Raising a lower bound with batches of operators: 6 electrons in 8 orbitals of TiO(NH₃) with its Ti–O bond stretched to 1.90 Å

TiO(NH₃), linear at the metal, with its Ti–O bond stretched from 1.62 to 1.90 Å. Its heavy atoms lie along y. We keep 6 electrons in 8 localized ROHF/def2-SVP orbitals of the triplet, and freeze the other 34. Filled in the mean field: 1 = px(O), 2 = σ(Ti–O). Half filled: 3 = d(Ti), 4 = sd(Ti). Empty: 5 = σ*(Ti–O), 6 = dxz(Ti), 7 = dxy(Ti), 8 = dyz(Ti).

Let a_p and b_p remove an up and a down electron from orbital p, and E_pq = a_p†a_q + b_p†b_q. Then H = Σ h_pq E_pq + ½ Σ (pq|rs) (E_pq E_rs − δ_qr E_ps) is defined by these rounded integrals, with h_pq = h_qp and (pq|rs) = (qp|rs) = (rs|pq). Any others are set to zero. That can drop small repulsion integrals, apart from their mean field, which we add to h. With that and the rounding, this H is only a model of the active space. Energies are in millihartree.
h11 = −2545, h22 = −3104, h33 = −2071, h44 = −1660, h55 = −1857, h66 = −2047, h77 = −2146, h88 = −2187, h17 = 130, h23 = −4, h24 = 68, h25 = 256, h34 = 11, h35 = 2, h45 = 301
(11|11) = 608, (11|22) = 599, (11|33) = 289, (11|44) = 242, (11|55) = 349, (11|66) = 287, (11|77) = 356, (11|88) = 342, (22|22) = 771, (22|33) = 340, (22|44) = 274, (22|55) = 422, (22|66) = 337, (22|77) = 402, (22|88) = 402, (33|33) = 677, (33|44) = 412, (33|55) = 472, (33|66) = 628, (33|77) = 578, (33|88) = 579, (44|44) = 328, (44|55) = 340, (44|66) = 406, (44|77) = 389, (44|88) = 388, (55|55) = 434, (55|66) = 459, (55|77) = 473, (55|88) = 473, (66|66) = 635, (66|77) = 561, (66|88) = 561, (77|77) = 590, (77|88) = 548, (88|88) = 590
(12|12) = 62, (13|13) = 3, (14|14) = 3, (15|15) = 11, (16|16) = 3, (17|17) = 75, (18|18) = 6, (23|23) = 2, (24|24) = 8, (25|25) = 94, (26|26) = 2, (27|27) = 8, (28|28) = 8, (34|34) = 19, (35|35) = 17, (36|36) = 14, (37|37) = 23, (38|38) = 23, (45|45) = 54, (46|46) = 21, (47|47) = 8, (48|48) = 8, (56|56) = 15, (57|57) = 14, (58|58) = 14, (67|67) = 22, (68|68) = 22, (78|78) = 21
(11|17) = −112, (11|24) = 4, (11|25) = −116, (11|34) = −4, (11|45) = −39, (22|17) = −83, (22|24) = −5, (22|25) = −147, (22|45) = −60, (33|17) = 93, (33|24) = −42, (33|25) = 79, (33|34) = −5, (33|35) = −3, (33|45) = −128, (44|17) = 49, (44|24) = −22, (44|25) = 43, (44|34) = −3, (44|45) = −64, (55|17) = 31, (55|24) = −31, (55|25) = 13, (55|34) = −3, (55|35) = −2, (55|45) = −101, (66|17) = 88, (66|24) = −40, (66|25) = 74, (66|34) = −5, (66|35) = −3, (66|45) = −121, (77|17) = 68, (77|24) = −39, (77|25) = 49, (77|34) = −13, (77|35) = 5, (77|45) = −125, (88|17) = 59, (88|23) = −2, (88|24) = −39, (88|25) = 49, (88|34) = 5, (88|35) = −10, (88|45) = −124
(12|13) = −4, (12|14) = 6, (12|15) = −13, (12|27) = −11, (12|37) = −4, (12|57) = 14, (12|68) = 4, (13|37) = 7, (13|57) = −2, (13|68) = −3, (14|47) = 2, (15|27) = 8, (15|37) = −2, (15|68) = 2, (16|38) = 3, (16|58) = 2, (16|67) = 7, (17|24) = −14, (17|25) = 68, (17|34) = −4, (17|45) = −25, (18|46) = 3, (18|56) = −2, (18|78) = 4, (23|34) = −3, (23|35) = 6, (24|25) = −15, (24|45) = 18, (25|45) = −25, (26|46) = −2, (26|56) = 5, (27|37) = −3, (27|57) = 2, (27|68) = 3, (28|38) = 3, (28|58) = 2, (28|67) = 3, (34|35) = −10, (34|45) = 2, (37|57) = −6, (37|68) = −10, (38|58) = 6, (38|67) = 10, (46|56) = −9, (46|78) = 10, (47|57) = −4, (48|58) = −4, (56|78) = −7, (57|68) = 6, (58|67) = 6

E₀ is the lowest energy of this finite-basis H for 6 electrons with total spin 1. ⟨H⟩ is linear in the moments γ_pq = ⟨E_pq⟩ and Γ(pq|rs) = ⟨E_pq E_rs⟩ − δ_qr γ_ps, the spin-free one- and two-electron reduced density matrices (RDMs). As H is real, we can take the state to be real, with γ_pq = γ_qp and Γ(pq|rs) = Γ(rs|pq) = Γ(qp|sr). Minimizing ⟨H⟩ over all values of the moments that meet a chosen set of necessary conditions is a semidefinite program, and gives a lower bound (the variational 2-RDM method, or bootstrap).

Our operators are the excitations E_pq, the triplet excitations M_pq = √6 b_p†a_q, the singlet pairs S_pq = b_q a_p + b_p a_q, the triplet pairs T_pq = √6 a_q a_p, the hole pairs S† and T†, and c_p = √2 a_p and c†. The square roots only clear fractions. Averaging a state over all directions of its spin leaves γ and Γ unchanged, so we always do so, for trial states too. Then γ and Γ determine the averages of our operators' products.

The N-representability conditions that we impose are:
- Sum rules, two for the number of electrons and one for the total spin: Σ γ_pp = 6, Σ_r Γ(pq|rr) = 5γ_pq and Σ Γ(pq|qp) = −10.
- Box bounds: 0 ≤ γ_pp ≤ 2, 0 ≤ Γ(pp|qq) ≤ 4, and any other γ is within ±1 and Γ within ±2.
- ⟨A†A⟩ ≥ 0 for each single operator A above.
- The square O†O has ⟨O†O⟩ ≥ 0 for every real combination O of the operators in a chosen basis, so that their moment matrix ⟨A†B⟩ is positive semidefinite. It has a block for each type of operator, and the constant 1 counts as type E. Complete blocks give the P (S, T), Q (S†, T†) and G (E, M) conditions.

This H is small enough to diagonalize, so we do that first. To make a trial state, we take the main kets of the exact lowest state, and optimize and round their amplitudes. This trial state, which we don't normalize, gives an upper bound. In its kets, pq creates the singlet pair a_p†b_q† + a_q†b_p†, pp creates a_p†b_p†, and a lone p creates a_p†.
ψ = 100|11 22 3 4⟩ + 16|17 22 3 4⟩ − 13|22 77 3 4⟩ + 6|17 22 3 5⟩ − 6|17 25 3 4⟩ + 6|22 37 1 4⟩ + 5|11 22 3 5⟩ − 5|11 55 3 4⟩ − 3|11 24 3 5⟩ − 3|22 77 3 5⟩ + 3|25 77 3 4⟩ + 2|11 55 2 3⟩ + 2|16 22 4 8⟩ + |11 35 2 4⟩ + |12 57 3 4⟩ + |17 44 2 3⟩ − |17 55 2 3⟩ + |17 55 3 4⟩ − |25 37 1 4⟩
Its energy is U ≈ −8747.191, and its correlation energy, counted from its first ket, is 36. The orbitals hold 1.91, 1.98, 1.00, 0.99, 0.03, 0.00, 0.09 and 0.00 electrons. By the gap we mean U minus the lower bound, and by a gain or loss a rise or fall of the lower bound. We also solve with complete blocks beforehand, and use that bound and E₀ to judge our progress and decide when to stop.

We start from 113 operators, and add 13 by a quick search that, after each solve, takes the candidate with the highest estimated gain per operator. That gives this basis:
Complete blocks: c, c†
Block E: all but E14, E16, E18, E23, E26, E31, E32, E35, E36, E41, E42, E43, E47, E48, E53, E54, E56, E61, E62, E63, E65, E73, E74, E76, E81, E82, E84, E85, E86 and E87
Block M: M11, M12, M15, M17, M21, M22, M25, M27, M33, M38, M44, M45, M46, M51, M52, M55, M57, M64, M66, M71, M72, M75, M77, M83, M86, M88
Block S: S11, S12, S15, S17, S22, S25, S27, S33, S38, S44, S45, S46, S55, S57, S66, S77, S88
Block S†: S11†, S12†, S15†, S17†, S22†, S25†, S27†, S33†, S38†, S44†, S46†, S55†, S57†, S66†, S77†, S88†
Block T: T12, T15, T17, T25, T27, T38, T46, T57
Block T†: T12†, T15†, T17†, T25†, T27†, T38†, T46†, T57†
The bound is then −9157.

For a large molecule, one solve for each operator is too slow, so here we add batches of up to 8. A candidate is an operator or small group that would give its block a negative eigenvalue at the minimizer, and its square is that of the lowest eigenvector. In each round we shortlist up to 80 candidates, by cheap estimates that use ψ. Choices are made before rounding, and ties or very near ties are broken arbitrarily. Gains, losses and computed bounds follow from the rounded gaps, so a very small gain or loss shows as zero. Moments, matrix entries, weights and other diagnostics are each rounded from unrounded values, so they can disagree in the last digits, or show as zero when small. Numbers are computed in floating point unless they are called proved. Proved bounds are rounded outwards, and the windows between them come from the printed numbers, as do percentages. By the minimizer we mean the optimal moments, taken near their analytic centre if they aren't unique.

If a square averages to −v at the minimizer, forcing it up to zero should raise the bound by about kv²/2, where k is its stiffness. A new operator often gains more than that, since it allows other squares too. One extra solve gives the stiffness of every square: 1/k = gᵀ(∇²Φ)⁻¹g, where g is the gradient of that average with respect to the independent moments, and Φ = −μ Σ log det is the interior-point solver's barrier, summed over the blocks and scalar inequalities, at the central path's point with μ = gap/200.

Candidates can overlap, if they push the minimizer the same way. With C_ij = g_iᵀ(∇²Φ)⁻¹g_j, the overlap of two is C_ij/√(C_ii C_jj), and a batch's joint estimate is the maximum of w·v − wᵀCw/2 over weights w ≥ 0. We fill batches in several ways: by violation per operator, by estimate per operator, by whatever adds most to the joint estimate per operator, and by estimate within each of the two most promising blocks, if that gives a full batch that is new. To offset the factors √6, we divide the violations in blocks M, T and T† by 3 before comparing them. We then solve again for each batch and keep the best. The gains of single candidates and pairs are shown only for comparison, and the pairs are mostly those with the lowest and highest overlaps.

The dual solution is a certificate: it writes ⟨H⟩ as the bound plus nonnegative terms, such as weighted squares. A term's slack is its value in ψ, so the slacks add up to the gap and show where the bound, or ψ, falls short. In a tight certificate, an operator's square can therefore have a large weight only if the operator nearly annihilates ψ. A certificate's split into squares isn't unique, so squares that we quote in different places can come from different splits.

Round 1. The gap is 410.
Slack in each block or other part of the certificate, leaving out any that rounds to zero: box bounds 340, single operators 3, E 46, M 18, S 1, S† 1, c 1.
The off-diagonal moments that lower the minimizer's energy most, relative to ψ, are Γ(35|88) = 2 (0.00 in ψ; coefficient −20 in ⟨H⟩, counting every term with this moment), Γ(37|68) = 2 (0.00 in ψ; coefficient −20 in ⟨H⟩), Γ(17|22) = 0.63 (0.41 in ψ; coefficient −166 in ⟨H⟩) and Γ(11|17) = 0.39 (0.24 in ψ; coefficient −224 in ⟨H⟩).
The candidates in any of the batches:
add | lowest eigenvector of the enlarged matrix | eigenvalue −v | eigenvector's square in ψ | k | kv²/2 | gain
E14 | 0.7 E14 + 0.5 E21 + 0.5 E12 − 0.1 E13 + … | −2.7 | 0.05 | 21 | 77 | 44
E16 | 0.7 E16 + 0.5 E38 + 0.5 E83 + 0.3 E58 + … | −3.0 | 0.18 | 18 | 81 | 29
E18 | 0.7 E18 + 0.5 E46 + 0.5 E64 + 0.03 E78 | −2.7 | 0.22 | 19 | 69 | 24
E35 | 0.7 E35 − 0.3 E66 − 0.3 E33 − 0.3 E88 + … | −5.2 | 0.18 | 7.3 | 99 | 91
E41 | 0.7 E41 + 0.5 E21 + 0.5 E12 + 0.04 E72 + … | −2.4 | 0.44 | 48 | 138 | 42
E53 | 0.7 E53 − 0.3 E66 − 0.3 E33 − 0.3 E88 + … | −5.2 | 0.67 | 7.3 | 99 | 89
E65 | 0.7 E65 − 0.7 E78 − 0.1 E64 + … | −2.0 | 0.02 | 85 | 170 | 29
E73 | 0.7 E73 − 0.7 E68 − 0.2 E27 − 0.07 E15 + … | −2.0 | 0.46 | 88 | 176 | 42
E86 | 0.7 E86 − 0.5 E13 − 0.5 E37 + 0.09 E15 + … | −2.4 | 0.03 | 34 | 98 | 48
M14 | 0.7 M14 − 0.6 M21 − 0.3 M86 − 0.2 M12 + … | −7.0 | 0.10 | 2.8 | 69 | 50
M24 | 0.7 M24 + 0.4 M33 − 0.4 M11 + 0.4 M66 + … | −6.4 | 0.57 | 4.0 | 82 | 47
M35 | 0.7 M35 + 0.4 M55 + 0.4 M33 − 0.3 M44 + … | −11 | 0.6 | 0.71 | 43 | 60
M37 | 0.7 M37 − 0.6 M57 + 0.3 M86 + 0.1 M72 + … | −4.0 | 0.23 | 7.0 | 56 | 34
M41 | 0.7 M12 − 0.6 M41 + 0.2 M21 + 0.07 M72 + … | −4.7 | 1.3 | 6.4 | 71 | 28
M42 | 0.6 M42 + 0.5 M33 − 0.5 M11 + 0.4 M66 + … | −5.1 | 1.9 | 3.9 | 51 | 34
M53 | 0.7 M53 + 0.4 M55 + 0.4 M33 − 0.3 M44 + … | −11 | 2.0 | 0.71 | 43 | 51
M58 | 0.7 M58 + 0.7 M38 + … | −3.7 | <0.01 | 13 | 89 | 24
M67 | 0.7 M83 + 0.7 M67 + … | −3.3 | 1.7 | 22 | 120 | 27
M76 | 0.8 M38 + 0.6 M76 + … | −2.8 | <0.01 | 25 | 98 | 28
M85 | 0.7 M85 + 0.7 M83 + … | −3.6 | 1.5 | 5.6 | 36 | 28
S24 | 0.7 S24 − 0.5 S66 − 0.5 S33 + 0.3 S11 + … | −6.1 | 0.79 | 3.8 | 71 | 37
S34 | 0.7 S34 + 0.7 S45 − 0.1 S44 + 0.1 S33 + … | −4.1 | 0.01 | 3.1 | 26 | 15
S35 | 0.7 S35 − 0.5 S33 − 0.5 S55 − 0.05 S44 + … | −5.6 | 0.01 | 1.6 | 25 | 20
S24† | 0.7 S24† + 0.5 S11† − 0.4 S66† − 0.3 S33† + … | −6.2 | 0.64 | 4.8 | 92 | 42
Some pairs of them:
one | other | overlap | gain from both
E14 | E18 | −0.01 | 68
E35 | E53 | 0.99 | 92
M35 | M53 | 0.99 | 64
M85 | S35 | −0.27 | 49
The batches:
filled by | candidates | sum of estimates | joint estimate | gain
most violated | S24†; S24; S35; E35; E53; S34; M35; M53 | 498 | 196 | 149
highest estimates | E73; E65; E41; M67; E86; E35; M76; E53 | 998 | 660 | 219
best joint estimate | E73; E65; E41; E35; E16; E18; M85; S24 | 840 | 867 | 288
block E only | E73; E65; E41; E86; E35; E53; E16; E14 | 938 | 719 | 253
block M only | M67; M76; M58; M24; M41; M14; M37; M42 | 636 | 394 | 182
We keep E16, E18, E35, E41, E65, E73, M85 and S24. The new certificate has E41 in the square of E21 + 0.98 E12 + 0.55 E41 + 0.22 E57 + …, with weight 11, and its cross terms with E41 supply all of the coefficient 12 of Γ(12|41) in ⟨H⟩.

Round 2. The gap is 122.0.
Terms with most slack, taking at most one from each block: the square of E11 + 0.87 E22 + 0.74 E45 − 3.98 + … with weight 140 has 19; 6.0(2 − Γ(23|34)) has 12; 6.0(2 − Γ(13|68)) has 12.
The candidates in any of the batches:
add | eigenvector | −v | in ψ | k | kv²/2 | gain
E23 | 0.7 E23 − 0.6 E88 + 0.1 E55 + 0.1 E77 + … | −2.2 | 0.09 | 4.3 | 10 | 8.2
E26 | 0.7 E26 − 0.7 E46 + … | −2.0 | <0.01 | 26 | 52 | 8.0
E31 | 0.8 E68 − 0.6 E31 + 0.2 E21 + 0.1 E51 + … | −1.4 | 0.34 | 38 | 37 | 11.3
E32 | 0.6 E32 − 0.5 E88 − 0.5 E34 + 0.2 E33 + … | −2.3 | 0.49 | 5.1 | 13 | 15.0
E43 | 0.7 E43 + 0.6 E45 − 0.2 E17 − 0.1 E77 + … | −2.3 | 0.02 | 20 | 53 | 16.5
E54 | 0.7 E34 + 0.6 E54 − 0.2 E71 − 0.1 E77 + … | −1.4 | 0.45 | 25 | 25 | 16.5
E61 | 0.8 E58 + 0.6 E61 + 0.05 E38 + … | −1.4 | 0.67 | 27 | 26 | 7.2
E85 | 0.7 E85 + 0.7 E16 + 0.1 E67 + 0.07 E83 + … | −2.0 | 0.02 | 26 | 52 | 12.0
E86 | 0.7 E13 − 0.7 E86 − 0.1 E15 − 0.08 E27 + … | −1.7 | 0.04 | 20 | 29 | 13.1
E87 | 0.6 E65 − 0.6 E87 − 0.5 E46 − 0.2 E64 + … | −0.23 | 0.068 | 90 | 2.4 | 3.0
M16 | 0.7 M16 − 0.7 M85 + 0.07 M38 − 0.06 M83 | −2.0 | 0.06 | 4.6 | 9.2 | 7.7
M24 | 0.7 M24 + 0.5 M33 + 0.5 M66 − 0.06 M17 + … | −5.1 | 0.69 | 4.6 | 60 | 24.4
M26 | 0.8 M26 + 0.6 M46 + … | −1.5 | <0.01 | 13 | 15 | 6.5
M28 | 0.7 M28 + 0.7 M38 − 0.05 M85 + … | −3.9 | <0.01 | 5.8 | 44 | 8.0
M35 | 0.8 M35 − 0.6 M44 − 0.2 M25 + 0.1 M33 + … | −3.0 | 0.88 | 0.76 | 3.4 | 7.0
M42 | 0.6 M42 + 0.6 M33 + 0.5 M66 − 0.07 M44 + … | −3.7 | 2.1 | 6.6 | 45 | 16.0
M68 | 0.6 M68 − 0.6 M75 + 0.3 M57 − 0.2 M86 + … | −0.69 | 0.048 | 22 | 5.2 | 2.7
M82 | 0.8 M83 + 0.5 M82 + 0.1 M85 + … | −2.1 | 3.7 | 1.7 | 3.7 | 2.3
S28 | 0.7 S38 − 0.7 S28 | −2.0 | <0.01 | 18 | 36 | 7.8
S34 | 0.7 S34 + 0.7 S45 + 0.2 S24 − 0.1 S44 + … | −2.3 | 0.05 | 3.5 | 9.3 | 9.2
S68 | 0.7 S68 + 0.7 S15 + … | −2.0 | 0.01 | 18 | 36 | 8.0
Some pairs of them:
one | other | overlap | gain from both
E26 | M42 | 0.62 | 16.3
E61 | E85 | 0.95 | 12.0
E87 | M68 | −0.20 | 5.6
M24 | M42 | 0.94 | 25.3
The batches:
filled by | candidates | sum of estimates | joint estimate | gain
most violated | E32; S34; E43; E23; E85; S68; E26; S28 | 261.3 | 194 | 56.6
highest estimates | M24; E85; E26; E43; M42; M28; E31; S68 | 379 | 248 | 72.4
best joint estimate | M24; E85; E43; M28; E86; E26; E87; E31 | 329.4 | 272 | 77.5
block E only | E85; E26; E43; E31; E86; E61; E54; E32 | 287 | 207 | 76.7
block M only | M24; M42; M28; M26; M16; M68; M82; M35 | 185.5 | 118 | 51.4
We keep E26, E31, E43, E85, E86, E87, M24 and M28.

Round 3. The gap is 44.5.
Slack by part: single operators 2.3, E 31.1, M 7.6, S 1.7, S† 1.7, T† 0.1.
The candidates in any of the batches:
add | eigenvector | −v | in ψ | k | kv²/2 | gain
E14 | 0.7 E14 − 0.6 E27 + 0.4 E21 − 0.08 E75 + … | −0.69 | 0.043 | 7.0 | 1.7 | 5.5
E42 | 0.8 E45 − 0.4 E25 − 0.2 E77 + 0.2 E42 + … | −0.046 | 0.059 | 460 | 0.5 | 4.1
E47 | 0.7 E47 + 0.7 E12 + 0.1 E15 + 0.1 E41 + … | −0.66 | 0.071 | 3.8 | 0.8 | 1.8
E54 | 0.7 E17 − 0.4 E24 − 0.3 E54 + 0.3 E77 + … | −0.14 | 0.074 | 110 | 1.1 | 9.0
E56 | 0.7 E18 − 0.5 E56 + 0.4 E78 + 0.2 E46 + … | −0.10 | 0.020 | 69 | 0.3 | 1.1
E62 | 0.7 E65 − 0.5 E46 − 0.4 E87 + 0.06 E62 + … | −0.0056 | 0.046 | 500 | <0.1 | 0.1
E74 | 0.8 E21 + 0.5 E74 + 0.1 E15 + 0.07 E57 + … | −0.40 | 0.26 | 3.9 | 0.3 | 0.6
E76 | 0.7 E38 + 0.6 E76 + 0.3 E16 + 0.1 E58 + … | −0.29 | 0.002 | 56 | 2.4 | 4.5
M14 | 0.7 M14 − 0.6 M21 − 0.4 M27 − 0.1 M15 + … | −1.3 | 0.06 | 4.3 | 3.6 | 5.3
S47 | 0.8 S47 − 0.6 S57 + 0.2 S15 − 0.1 S27 + … | −0.076 | 0.011 | 180 | 0.5 | 0.9
S14† | 0.9 S14† + 0.5 S15† + 0.05 S12† − 0.04 S57† + … | −0.057 | 0.063 | 34 | 0.1 | 0.2
S24† | 0.7 S24† + 0.7 S11† + 0.1 S77† + 0.08 S17† + … | −0.78 | 0.020 | 34 | 10 | 4.6
S34† | 0.8 S11† + 0.6 S34† − 0.2 S17† + 0.1 S44† + … | −0.30 | 0.013 | 0.84 | <0.1 | 0.1
S47† | 0.9 S12† − 0.3 S27† − 0.1 S15† − 0.06 S47† + … | −0.0025 | 0.0050 | 2900 | <0.1 | 0.1
T47 | 0.7 T57 − 0.5 T47 + 0.4 T15 + 0.2 T27 + … | −0.069 | 0.020 | 79 | 0.2 | 0.4
T24† | 0.7 T17† + 0.7 T24† + … | −1.2 | 0.02 | 1.1 | 0.8 | 0.7
Some pairs of them:
one | other | overlap | gain from both
E14 | T24† | 0.95 | 5.7
E47 | T24† | 0.92 | 2.1
E76 | T24† | 0.01 | 5.1
S14† | S24† | −0.52 | 5.0
The batches:
filled by | candidates | sum of estimates | joint estimate | gain
most violated | S24†; E14; E47; M14; E74; T24†; S34†; E76 | 19.6 | 13 | 12.4
highest estimates | S24†; M14; E76; E14; E54; E47; T24†; S47 | 20.9 | 15 | 20.8
best joint estimate | S24†; S14†; E76; E54; S47†; E42; T47; E56 | 14.6 | 21 | 22.9
block E only | E76; E14; E54; E47; E42; E56; E74; E62 | 7.1 | 5.4 | 23.4
We keep E14, E42, E47, E54, E56, E62, E74 and E76.

Round 4. The gap is 21.13.
The candidates in any of the batches:
add | eigenvector | −v | in ψ | k | kv²/2 | gain
E23 | 0.8 E23 − 0.3 E24 − 0.3 E43 − 0.2 E88 + … | −0.054 | 0.016 | 0.091 | <0.01 | 0.14
M14 | 0.7 M15 − 0.5 M14 + 0.4 M75 + 0.2 M12 + … | −0.069 | 0.014 | 93 | 0.22 | 0.46
S26 | S46 − 0.09 S26 | −0.0031 | 0.00037 | 440 | <0.01 | 0.03
S28 | 0.9 S38 − 0.4 S28 | −0.010 | 0.0001 | 260 | 0.01 | 0.05
S34 | 0.7 S34 + 0.5 S45 + 0.3 S44 − 0.3 S17 + … | −0.072 | 0.013 | 3.9 | 0.01 | 0.25
S35 | 0.7 S35 − 0.4 S88 − 0.4 S33 − 0.2 S25 + … | −0.078 | 0.014 | 0.47 | <0.01 | 0.19
S36 | 0.7 S36 − 0.7 S46 | −0.049 | 0.0002 | 0.053 | <0.01 | 0.00
S47 | 0.7 S47 − 0.6 S57 + 0.4 S15 − 0.2 S27 + … | −0.041 | 0.0084 | 260 | 0.22 | 0.51
S56 | 0.7 S46 − 0.7 S56 | −0.042 | 0.0002 | 95 | 0.08 | 0.09
S58 | 0.7 S38 − 0.7 S58 | −0.0055 | 0 | 64 | <0.01 | 0.01
S68 | 0.8 S68 + 0.6 S57 + 0.07 S12 + … | −0.051 | 0.0042 | 4.4 | 0.01 | 0.09
S14† | 0.9 S12† − 0.4 S27† + 0.3 S14† + 0.07 S57† + … | −0.0068 | 0.0073 | 810 | 0.02 | 0.12
S23† | 0.6 S23† − 0.6 S11† + 0.3 S22† + 0.3 S17† + … | −0.045 | 0.012 | 0.076 | <0.01 | 0.15
S24† | 0.7 S11† + 0.6 S24† − 0.3 S17† − 0.2 S22† + … | −0.033 | 0.0091 | 100 | 0.05 | 0.20
T36, T78 | 0.7 T36 − 0.7 T78 − 0.04 T46 | −0.23 | <0.001 | 7.0 | 0.19 | 1.31
T45 | 0.8 T45 − 0.5 T17 − 0.4 T25 | −0.034 | 0.014 | 220 | 0.13 | 0.35
T47 | 0.7 T57 + 0.4 T15 − 0.4 T47 + 0.3 T27 + … | −0.031 | 0.0093 | 310 | 0.15 | 0.34
Some pairs of them:
one | other | overlap | gain from both
M14 | S47 | 0.47 | 0.60
M14 | T47 | 0.46 | 0.54
S34 | T45 | 0.05 | 0.53
S36 | T36, T78 | −0.66 | 1.31
The batches:
filled by | candidates | sum of estimates | joint estimate | gain
most violated | S35; S34; E23; S68; S36; S23†; S56; S47 | 0.32 | 0.35 | 2.53
highest estimates | M14; S47; T47; T45; T36, T78; S56; S24† | 1.04 | 0.72 | 2.28
best joint estimate | M14; S56; T36, T78; S36; S47; T45; S14† | 0.86 | 0.94 | 2.29
block S only | S47; S56; S28; S34; S68; S26; S35; S58 | 0.33 | 0.36 | 2.38
We keep E23, S34, S35, S36, S47, S56, S68 and S23†. Since E23 puts an electron into the nearly full σ(Ti–O), it nearly annihilates ψ, and its square averages to only 0.011 there. The new certificate has E23 in the square of E23 + 0.24 E55 − 0.18 E43 − 0.42 + …, with weight 10, and its cross terms with E23 supply −3.5 of the coefficient −6 of Γ(23|34) in ⟨H⟩.

Round 5. The gap is 18.60.
Slack by part: single operators 1.4, E 12.7, M 2.5, S 0.7, S† 1.0, T† 0.3.
Terms with most slack: the square of E11 + 0.87 E22 − 0.65 E25 − 4.09 + … with weight 167 has 4.2; the square of M25 − 0.67 M55 + 0.48 M17 − 0.17 M22 + … with weight 26 has 1.1.
Off the diagonal, the energy is lowered most by γ25 = −0.056 (−0.022 in ψ; coefficient 512 in ⟨H⟩), Γ(45|77) = 0.07 (0.02 in ψ; coefficient −250 in ⟨H⟩), Γ(11|17) = 0.28 (0.24 in ψ; coefficient −224 in ⟨H⟩) and Γ(45|88) = 0.04 (0.00 in ψ; coefficient −248 in ⟨H⟩).
The candidates in any of the batches:
add | eigenvector | −v | in ψ | k | kv²/2 | gain
E32 | 0.6 E35 − 0.5 E88 − 0.4 E43 + 0.07 E32 + … | −0.0053 | 0.015 | 2800 | 0.04 | 0.14
E48 | 0.7 E48 + 0.6 E28 − 0.2 E67 − 0.2 E85 + … | −0.037 | 0.0067 | 0.75 | <0.01 | 0.16
M54 | 0.6 M55 + 0.5 M24 + 0.4 M45 − 0.09 M54 + … | −0.023 | 0.043 | 200 | 0.05 | 0.27
S13 | 0.9 S68 − 0.3 S57 + 0.2 S13 + 0.1 S15 + … | −0.037 | 0.045 | 0.27 | <0.01 | 0.01
S14 | 0.9 S68 − 0.3 S57 − 0.2 S15 + 0.2 S14 + … | −0.032 | 0.027 | 0.36 | <0.01 | 0.00
S23 | 0.8 S66 + 0.4 S88 + 0.4 S23 + 0.2 S35 + … | −0.12 | 0.13 | 5.0 | 0.04 | 0.19
S37 | 0.7 S37 + 0.5 S68 + 0.2 S15 − 0.2 S57 + … | −0.040 | 0.015 | 0.072 | <0.01 | 0.07
S78 | 0.7 S78 − 0.7 S36 + 0.2 S56 + … | −0.069 | <0.0001 | 25 | 0.06 | 0.16
S24† | 0.7 S11† + 0.6 S24† − 0.3 S17† − 0.2 S22† + … | −0.029 | 0.0093 | 130 | 0.05 | 0.18
T14 | 0.8 T15 − 0.5 T57 + 0.2 T27 − 0.09 T14 + … | −0.010 | 0.012 | 370 | 0.02 | 0.02
T35 | 0.9 T35 − 0.4 T17 + 0.05 T25 | −0.0083 | 0.046 | 100 | <0.01 | 0.01
T36, T78 | 0.7 T36 − 0.7 T78 − 0.03 T46 | −0.21 | <0.001 | 17 | 0.37 | 1.05
T37 | 0.7 T57 + 0.7 T37 + 0.1 T15 + 0.1 T27 + … | −0.046 | 0.081 | 36 | 0.04 | 0.06
T45 | 0.8 T45 − 0.5 T17 − 0.4 T25 | −0.026 | 0.014 | 170 | 0.06 | 0.14
T47 | 0.8 T57 − 0.4 T47 + 0.3 T15 + 0.3 T27 + … | −0.013 | 0.0052 | 350 | 0.03 | 0.07
T68 | 0.7 T68 − 0.5 T15 + 0.4 T57 − 0.1 T27 + … | −0.011 | 0.014 | 79 | <0.01 | 0.01
T13† | T12† + 0.2 T13† + 0.2 T27† − 0.1 T15† + … | −0.015 | 0.0056 | 330 | 0.04 | 0.20
Some pairs of them:
one | other | overlap | gain from both
E32 | T37 | 0.04 | 0.20
M54 | T14 | 0.23 | 0.28
S78 | T36, T78 | −0.32 | 1.09
S24† | T45 | 0.44 | 0.23
The batches:
filled by | candidates | sum of estimates | joint estimate | gain
most violated | S23; S78; S37; S13; E48; T36, T78; S14 | 0.47 | 0.63 | 1.81
highest estimates | T36, T78; S78; T45; S24†; M54; E32; T13† | 0.67 | 0.82 | 1.96
best joint estimate | T36, T78; S78; T45; M54; T37; S23; T13† | 0.66 | 0.85 | 2.19
block T only | T36, T78; T45; T37; T47; T14; T68; T35 | 0.52 | 0.55 | 1.86
We keep M54, S23, S78, T36, T37, T45, T78 and T13†.

Round 6. The gap is 16.41.
The candidates in any of the batches:
add | eigenvector | −v | in ψ | k | kv²/2 | gain
E48 | 0.7 E48 + 0.5 E28 − 0.3 E38 − 0.3 E67 + … | −0.040 | 0.0081 | 0.21 | <0.01 | 0.16
E53 | 0.5 E17 + 0.5 E23 + 0.4 E55 + 0.1 E53 + … | −0.0087 | 0.017 | 650 | 0.02 | 0.13
M14 | 0.8 M15 − 0.4 M14 − 0.3 M27 + 0.2 M75 + … | −0.016 | 0.0066 | 150 | 0.02 | 0.04
M16 | 0.8 M16 + 0.6 M28 − 0.2 M85 − 0.1 M83 + … | −0.061 | 0.048 | 0.31 | <0.01 | 0.07
M53 | 0.7 M55 + 0.5 M22 + 0.4 M17 + 0.07 M53 + … | −0.011 | 0.029 | 620 | 0.04 | 0.12
S13 | 0.9 S68 + 0.4 S15 + 0.2 S13 + 0.2 S47 + … | −0.039 | 0.039 | 0.30 | <0.01 | 0.03
S14 | S68 + 0.2 S14 − 0.2 S57 − 0.1 S15 + … | −0.038 | 0.036 | 0.25 | <0.01 | 0.00
S37 | 0.7 S37 + 0.7 S68 − 0.1 S47 − 0.03 S57 + … | −0.075 | 0.014 | 0.043 | <0.01 | 0.02
S58 | 0.7 S38 − 0.7 S58 | −0.021 | 0 | 78 | 0.02 | 0.04
S67 | 0.7 S38 − 0.7 S67 | −0.052 | 0 | 0.041 | <0.01 | 0.00
S13† | S12† − 0.2 S27† − 0.1 S13† − 0.1 S15† + … | −0.0050 | 0.0028 | 660 | 0.01 | 0.04
S14† | 0.9 S12† + 0.5 S14† + 0.06 S57† + … | −0.0095 | 0.015 | 340 | 0.02 | 0.06
S14†, S47† | 0.8 S14† + 0.5 S12† + 0.2 S15† + 0.2 S47† + … | −0.026 | 0.032 | 120 | 0.04 | 0.11
S24†, S45† | 0.7 S11† + 0.5 S24† − 0.3 S17† − 0.2 S22† + … | −0.018 | 0.010 | 130 | 0.02 | 0.07
S35† | 0.7 S11† − 0.6 S22† − 0.4 S17† + 0.015 S35† + … | −0.00027 | 0.0023 | 10000 | <0.01 | 0.00
S37† | 0.9 S12† − 0.3 S27† − 0.1 S15† − 0.03 S37† + … | −0.00090 | 0.0022 | 3600 | <0.01 | 0.00
S68† | 0.9 S12† − 0.3 S27† − 0.1 S15† − 0.008 S68† + … | −0.00010 | 0.0014 | 35000 | <0.01 | 0.00
T13 | 0.8 T37 + 0.5 T15 + 0.2 T57 + 0.2 T13 + … | −0.038 | 0.089 | 130 | 0.09 | 0.10
T14 | 0.8 T57 − 0.5 T15 + 0.4 T37 + 0.09 T14 + … | −0.022 | 0.032 | 250 | 0.06 | 0.12
T23 | 0.7 T45 − 0.6 T25 − 0.2 T17 − 0.05 T23 | −0.0044 | 0.018 | 1500 | 0.01 | 0.03
T24 | 0.7 T45 − 0.7 T25 − 0.2 T17 + 0.05 T24 | −0.0068 | 0.0046 | 3500 | 0.08 | 0.16
T34 | 0.8 T45 − 0.5 T25 − 0.1 T17 − 0.08 T34 | −0.0087 | 0.026 | 990 | 0.04 | 0.07
T35 | 0.9 T35 + 0.3 T45 + 0.3 T17 + 0.08 T25 | −0.0085 | 0.051 | 130 | <0.01 | 0.01
T47 | 0.8 T57 + 0.4 T37 − 0.4 T47 + 0.2 T27 + … | −0.045 | 0.032 | 140 | 0.14 | 0.38
T58 | 0.9 T38 − 0.4 T58 | −0.011 | 0 | 91 | 0.01 | 0.01
T68 | 0.7 T68 − 0.5 T37 − 0.4 T15 − 0.3 T57 + … | −0.068 | 0.036 | 0.084 | <0.01 | 0.06
T47† | T12† + 0.2 T27† − 0.07 T15† + 0.019 T47† + … | −0.0010 | 0.0021 | 19000 | 0.01 | 0.04
Some pairs of them:
one | other | overlap | gain from both
M16 | S13 | 1.00 | 0.11
S37 | S67 | 0.00 | 0.02
S37 | T68 | −1.00 | 0.82
T23 | T34 | 0.70 | 0.08
The batches:
filled by | candidates | sum of estimates | joint estimate | gain
most violated | S37; S67; E48; S13; S14; T68; S58; M16 | 0.02 | 0.45 | 1.13
highest estimates | T47; T13; T24; T14; T34; M53; E53; M14 | 0.49 | 0.30 | 0.72
best joint estimate | T47; T24; T13; S58; S14†; T47†; M53; T58 | 0.41 | 0.36 | 0.87
block T only | T47; T13; T24; T14; T34; T23; T58; T35 | 0.43 | 0.27 | 0.68
block S† only | S14†, S47†; S24†, S45†; S13†; S37†; S35†; S68† | 0.07 | 0.09 | 0.24
We keep E48, M16, S13, S14, S37, S58, S67 and T68. Since E48 takes an electron from the nearly empty dyz(Ti), it nearly annihilates ψ, and its square averages to about 0 there. The new certificate has E48 in the square of E48 + 0.56 E28 − 0.24 E85 − 0.22 E67 + …, with weight 6.2, and its cross terms with E48 supply −3.0 of the coefficient −8 of Γ(48|58) in ⟨H⟩.

Round 7. The gap is 15.28.
The candidates in any of the batches:
add | eigenvector | −v | in ψ | k | kv²/2 | gain
E32 | 0.6 E35 − 0.5 E88 − 0.4 E43 + 0.06 E32 + … | −0.0038 | 0.018 | 5700 | 0.04 | 0.10
E36 | 0.9 E78 + 0.3 E36 + 0.2 E65 − 0.1 E56 + … | −0.013 | 0.0077 | 15 | <0.01 | 0.08
E53 | 0.6 E17 + 0.4 E23 + 0.3 E55 + 0.1 E53 + … | −0.0077 | 0.016 | 910 | 0.03 | 0.10
E61 | 0.7 E48 − 0.6 E38 − 0.3 E58 − 0.1 E61 + … | −0.025 | 0.032 | 120 | 0.04 | 0.14
E63 | 0.9 E18 − 0.2 E65 + 0.2 E64 − 0.2 E63 + … | −0.037 | 0.083 | 130 | 0.09 | 0.25
E81 | 0.8 E46 + 0.5 E78 − 0.3 E18 + 0.05 E81 + … | −0.0033 | 0.015 | 420 | <0.01 | 0.03
E82 | 0.7 E28 + 0.4 E16 + 0.3 E38 + 0.04 E82 + … | −0.0026 | 0.031 | 2300 | 0.01 | 0.03
E84 | 0.8 E16 + 0.4 E85 + 0.3 E76 − 0.2 E84 + … | −0.037 | 0.070 | 150 | 0.10 | 0.27
S48 | 0.7 S48 − 0.7 S58 + 0.2 S67 + 0.2 S38 | −0.039 | 0 | 180 | 0.14 | 0.26
S14† | 0.8 S12† + 0.6 S14† + 0.09 S15† + 0.06 S57† + … | −0.017 | 0.024 | 220 | 0.03 | 0.10
T13 | 0.8 T68 + 0.6 T37 + 0.2 T13 + 0.09 T15 + … | −0.057 | 0.089 | 30 | 0.05 | 0.05
T14 | 0.8 T68 − 0.4 T57 − 0.4 T37 − 0.1 T14 + … | −0.051 | 0.059 | 120 | 0.16 | 0.26
T24 | 0.7 T45 − 0.7 T25 − 0.2 T17 + 0.05 T24 | −0.0064 | 0.0048 | 3700 | 0.08 | 0.15
T34 | 0.8 T45 − 0.5 T25 − 0.2 T17 − 0.05 T34 | −0.0032 | 0.017 | 2100 | 0.01 | 0.03
T35 | 0.8 T35 + 0.6 T45 − 0.2 T25 − 0.03 T17 | −0.010 | 0.044 | 160 | 0.01 | 0.02
T47 | 0.6 T57 + 0.5 T37 − 0.5 T68 − 0.4 T47 + … | −0.061 | 0.039 | 160 | 0.30 | 0.60
T58, T67 | 0.7 T38 + 0.6 T67 − 0.4 T58 | −0.12 | 0 | 82 | 0.59 | 0.83
T67 | 0.7 T38 + 0.7 T67 | −0.077 | 0 | 87 | 0.26 | 0.37
Some pairs of them:
one | other | overlap | gain from both
E81 | T47 | −0.20 | 0.65
E84 | T14 | 0.70 | 0.36
T14 | T67 | 0.08 | 0.64
T24 | T34 | 0.58 | 0.18
The batches:
filled by | candidates | sum of estimates | joint estimate | gain
most violated | S48; E63; E84; T67; E61; T47; T13; S14† | 1.01 | 1.0 | 2.07
highest estimates | T47; T58, T67; T14; S48; E84; E63; T24 | 1.46 | 1.6 | 2.91
best joint estimate | T47; T58, T67; T14; S48; T24; E63; S14† | 1.39 | 1.7 | 2.99
block T only | T47; T58, T67; T14; T24; T13; T34; T35 | 1.20 | 1.4 | 2.30
block E only | E84; E63; E32; E61; E53; E82; E81; E36 | 0.31 | 0.22 | 0.77
We keep E63, S48, S14†, T14, T24, T47, T58 and T67.

Round 8. The gap is 12.29.
Slack by part: single operators 0.3, E 7.3, M 1.2, S 1.9, S† 0.7, T 0.6, T† 0.3.
Terms with most slack: the square of E11 + 0.87 E22 − 0.61 E25 − 4.14 + … with weight 166 has 3.3; the square of S37 + 0.13 S68 − 0.1 S47 + 0.05 S13 + … with weight 30 has 0.9; the square of M25 + 0.55 M17 − 0.47 M55 − 0.3 M45 + … with weight 31 has 0.7.
The candidates in any of the batches:
add | eigenvector | −v | in ψ | k | kv²/2 | gain
E36 | 0.8 E26 + 0.6 E36 + … | −0.37 | <0.001 | 0.38 | 0.03 | 0.02
E61 | 0.6 E38 − 0.6 E48 − 0.4 E28 + 0.09 E61 + … | −0.010 | 0.016 | 470 | 0.02 | 0.06
M23 | 0.8 M23 − 0.6 M66 + 0.1 M17 − 0.03 M11 + … | −0.64 | 0.028 | 0.11 | 0.02 | 0.05
M26, M36 | 0.9 M26 − 0.4 M36 + … | −0.21 | 0.001 | 0.59 | 0.01 | 0.01
S18 | 0.6 S18 − 0.5 S46 + 0.4 S78 − 0.4 S56 + … | −0.019 | 0.0002 | 81 | 0.01 | 0.07
S26 | 0.8 S36 + 0.6 S26 + 0.06 S78 + 0.04 S56 + … | −0.35 | <0.001 | 0.39 | 0.02 | 0.09
S28 | 0.7 S38 + 0.5 S58 + 0.4 S67 + 0.3 S28 + … | −0.0042 | 0.00007 | 850 | 0.01 | 0.05
S13† | 0.9 S12† + 0.4 S14† + 0.2 S27† − 0.1 S13† + … | −0.0019 | 0.011 | 1000 | <0.01 | 0.02
S24† | 0.7 S24† + 0.5 S22† + 0.4 S11† − 0.2 S17† + … | −0.0076 | 0.011 | 240 | 0.01 | 0.03
S26†, S36† | 0.9 S26† + 0.4 S36† | −0.17 | 0.17 | 0.72 | 0.01 | 0.01
S37† | S12† − 0.3 S27† − 0.08 S15† − 0.011 S37† + … | −0.00013 | 0.0015 | 48000 | <0.01 | 0.00
S45† | 0.8 S11† − 0.5 S22† − 0.4 S17† + 0.03 S45† + … | −0.00074 | 0.0022 | 7100 | <0.01 | 0.01
S47† | 0.9 S14† + 0.3 S27† + 0.2 S15† + 0.2 S47† + … | −0.024 | 0.035 | 160 | 0.05 | 0.09
S68† | S12† − 0.2 S27† + 0.1 S14† + 0.01 S68† + … | −0.00014 | 0.0019 | 41000 | <0.01 | 0.00
T13 | 0.8 T68 + 0.6 T37 + 0.2 T13 − 0.1 T57 + … | −0.041 | 0.073 | 45 | 0.04 | 0.06
T16 | 0.7 T67 − 0.7 T38 + 0.2 T16 + … | −0.030 | 0 | 0.35 | <0.01 | 0.02
T18 | 0.6 T78 + 0.5 T18 − 0.5 T36 + … | −0.010 | 0.0003 | 160 | 0.01 | 0.05
T23 | 0.7 T25 − 0.7 T45 + 0.2 T17 + 0.006 T23 + … | −0.000089 | 0.0043 | 8000 | <0.01 | 0.00
T26 | 0.9 T36 − 0.4 T26 − 0.2 T78 − 0.04 T46 | −0.19 | <0.001 | 0.61 | 0.01 | 0.02
T35 | 0.7 T45 − 0.6 T25 + 0.5 T35 + 0.04 T24 + … | −0.0045 | 0.015 | 390 | <0.01 | 0.01
T48 | 0.6 T48 + 0.6 T38 − 0.5 T58 + 0.2 T67 | −0.051 | 0.0006 | 220 | 0.29 | 0.64
T56 | 0.7 T56 − 0.5 T78 + 0.4 T36 − 0.06 T46 | −0.023 | <0.0001 | 98 | 0.03 | 0.03
T47† | T12† + 0.2 T27† − 0.09 T15† + 0.03 T47† + … | −0.0023 | 0.0026 | 11000 | 0.03 | 0.10
Some pairs of them:
one | other | overlap | gain from both
E36 | M23 | 1.00 | 0.05
M23 | S26 | 1.00 | 0.13
S18 | T56 | 0.45 | 0.08
S24† | S47† | −0.22 | 0.14
The batches:
filled by | candidates | sum of estimates | joint estimate | gain
most violated | E36; S26; M23; S26†, S36†; T26; M26, M36 | 0.10 | 0.03 | 0.13
highest estimates | T48; S47†; T13; T47†; E36; T56; E61; S26 | 0.51 | 0.44 | 0.98
best joint estimate | T48; T13; T47†; T18; S47†; S28; S18; E36 | 0.47 | 0.48 | 1.06
block T only | T48; T13; T56; T26; T18; T35; T16; T23 | 0.38 | 0.40 | 0.84
block S† only | S47†; S24†; S26†, S36†; S45†; S13†; S37†; S68† | 0.07 | 0.08 | 0.19
We keep E36, S18, S28, S47†, T13, T18, T48 and T47†.

With 64 operators added, the bound is −8758.42 and the gap is 11.23. We stop here, because little is left to gain in this way.

To judge what completing one block would gain, we can add up kv²/2 over the negative eigenvectors that it would have at the last minimizer:
block | lowest eigenvalue | Σ kv²/2 | gain
E | −0.0041 | 0.01 | 0.07
M | −0.027 | 0.07 | 0.30
S | −0.021 | 0.03 | 0.20
S† | −0.018 | 0.03 | 0.07
T | −0.014 | 0.01 | 0.11
T† | −0.0029 | 0.02 | 0.08
Completing every block, which gives all of P, Q and G, would leave a gap of 10.49. Adding the T1 and T2 conditions as well, ⟨O†O + OO†⟩ ≥ 0 for every cubic O, would leave 3.36.

The sum-of-squares certificate for the conditions that we chose, rounded to rational numbers and verified in exact arithmetic, proves E₀ ≥ −8758.43. These are some of its main squares:
weight | operator | slack
246 | E22 + 0.78 E11 + 0.66 E55 − 3.79 + … | 1.8
154 | E25 − 0.26 E11 − 0.23 E45 + 0.33 + … | 0.8
57 | S11† − 0.51 S17† + 0.09 S77† − 0.06 S25† + … | 0.2
52 | E45 + 0.76 E44 + 0.51 E11 − 1.7 + … | 1.7
34 | E11 + 0.71 E77 − 0.62 E17 − 1.89 + … | 0.2
18 | E17 + 0.46 E55 + 0.39 E44 − 0.68 + … | 0.2
To see why S11† and S77† go together, note that S11†|22 77 3 4⟩ = S77†|11 22 3 4⟩. These kets have amplitudes −13 and 100 in ψ, so they cancel in S11† + 0.13 S77†. Its square averages to 0.010 in ψ, against 0.072 for S11† alone.
Note that E44|11 22 3 4⟩ = |11 22 3 4⟩. So this ket of ψ is annihilated by E44 − 1. Its square averages to 0.010 in ψ, against 1.0 for E44 alone.
The sum E11 + E77 counts the electrons in px(O) and dxy(Ti) together, and that number fluctuates much less than its parts: its variance is 0.0007 in ψ, against 0.12 for E11 alone.

With the trial state, we have proved −8758.43 ≤ E₀ ≤ −8747.19, a window of 11.24, or 31% of ψ's correlation energy. Our earlier diagonalization gave E₀ ≈ −8748.70, so the lower bound is off by 9.73 and the upper by 1.51.